A biaxial molecular magnet of spin 5 in a field along its hard axis: bounds from sums of squares

A giant spin has the anisotropy D S_z² + E′(S_x² − S_y²), with D = −1 and E′ = 0.1, so that z is its easy axis and x its hard one. The Zeeman field is (25, 0, 0). On the 11 states of S = 5, with [S_x, S_y] = iS_z,
H = 0.1 S_x² − 0.1 S_y² − S_z² − 25 S_x.
Bound the lowest eigenvalue E.

Bounds are rounded outwards (lower ones down, upper ones up). Gaps and percentages come from the printed numbers, unless stated otherwise.

A coherent state along the unit vector n has ⟨S_x²⟩ = 22.5 n_x² + 2.5, so ⟨H⟩ = 2.25 n_x² − 2.25 n_y² − 22.5 n_z² − 125 n_x − 2.5. At n = (1, 0, 0), E ≤ −125.250. At the unrounded minimum the curvatures of ⟨H⟩/S are 15.10 and 23.20, so harmonic fluctuations would lower its −125.2500 by (√23.20 − √15.10)²/4, to −125.4666 (uncertified). With m the projection on the unrounded best n, the states m = 4 and 3 lie 19.1 and 39.6 above m = 5, and |⟨5|H|3⟩| ≈ 3.02. Mixing m ≥ 3 gives E ≤ −125.4787 and m ≥ 1 gives E ≤ −125.4811.

Berezin–Lieb. H is an integral over coherent-state projectors, which resolve the identity, of a function found by S_x → 6 n_x and S_x² → 6·6.5 n_x² − 3. So E is at least that function's minimum on the sphere. The function is 3.9 n_x² − 3.9 n_y² − 39 n_z² − 150 n_x + 3. Adding 70.98 (n² − 1) and completing squares, E ≥ 3 − 70.98 − 75²/74.88 ≥ −143.101.

Real squares. Adding 2.18 times the Casimir S_x² + S_y² + S_z² = 30 gives H + 65.4 = 2.28 S_x² + 2.08 S_y² + 1.18 S_z² − 25 S_x. Completing each square, E ≥ −65.4 − 12.5²/2.28 ≥ −133.931. Equality would need the sharp values S_x ≈ 5.48, S_y = 0 and S_z = 0, against ΔS_y ΔS_z ≥ |⟨S_x⟩|/2 ≈ 2.74.

Complex squares are positive too, and bring in the commutators:
A = 2.344 S_x − 11.6835, A†A = 5.494336 S_x² − 54.772248 S_x + 136.50417225,
B = 1.244 S_z − 1.633 iS_y, B†B = 2.666689 S_y² + 1.547536 S_z² − 2.031452 S_x.
With 2.244 times the Casimir,
H + 67.32 = 2.344 S_x² + 2.144 S_y² + 1.244 S_z² − 25 S_x = A†A/2.344 + B†B/1.244 + r S_y² − 11.6835²/2.344,
where r = 2.144 − 1.633²/1.244 ≈ 0.00036 > 0. So E ≥ −67.32 − 11.6835²/2.344 ≥ −125.556.

Diagonalization gives E ≤ −125.481120, which is about 0.231 below the best coherent state's −125.2500. Gaps are shares of that 0.231. The ground state's unrounded moments give ⟨A†A/2.344⟩ ≈ 0.055, ⟨B†B/1.244⟩ ≈ 0.018 and ⟨r S_y²⟩ ≈ 0.00073. The harmonic estimate is too high by 6.3%. The best sums of squares of polynomials of degree d in the spin give these bounds, beside the (uncertified) moments of their dual solutions. Each row has its own certificate, which isn't printed, so d = 1 can beat the rounded squares above.
d | operators | E ≥ | gap | ⟨S_x²⟩ | ⟨S_y²⟩ | ⟨S_z²⟩ | ⟨S_x⟩ | time
1 | 4 | −125.554883 | 32% | 24.83 | 1.90 | 3.27 | 4.98 | 20 ms
2 | 9 | −125.481121 | 0.00043% | 24.91 | 2.03 | 3.06 | 4.99 | 60 ms
exact | – | −125.481121 | – | 24.91 | 2.03 | 3.06 | 4.99 | –

For other spins, with the linear terms multiplied by S/5, the energy, that scale and each method's gap are below. The row S = 5 uses the figures above, and the others unrounded ones.
S | E ≤ | scale | Berezin–Lieb | real squares | d = 1 | d = 2
5/2 | −32.095 | 0.0959 | 8869% | 4177% | 73% | ≤0.01%
5 | −125.481 | 0.231 | 7628% | 3658% | 32% | 0.00043%
10 | −496.006 | 0.507 | 7073% | 3433% | 15% | ≤0.01%
20 | −1972.061 | 1.06 | 6813% | 3329% | 7.3% | ≤0.01%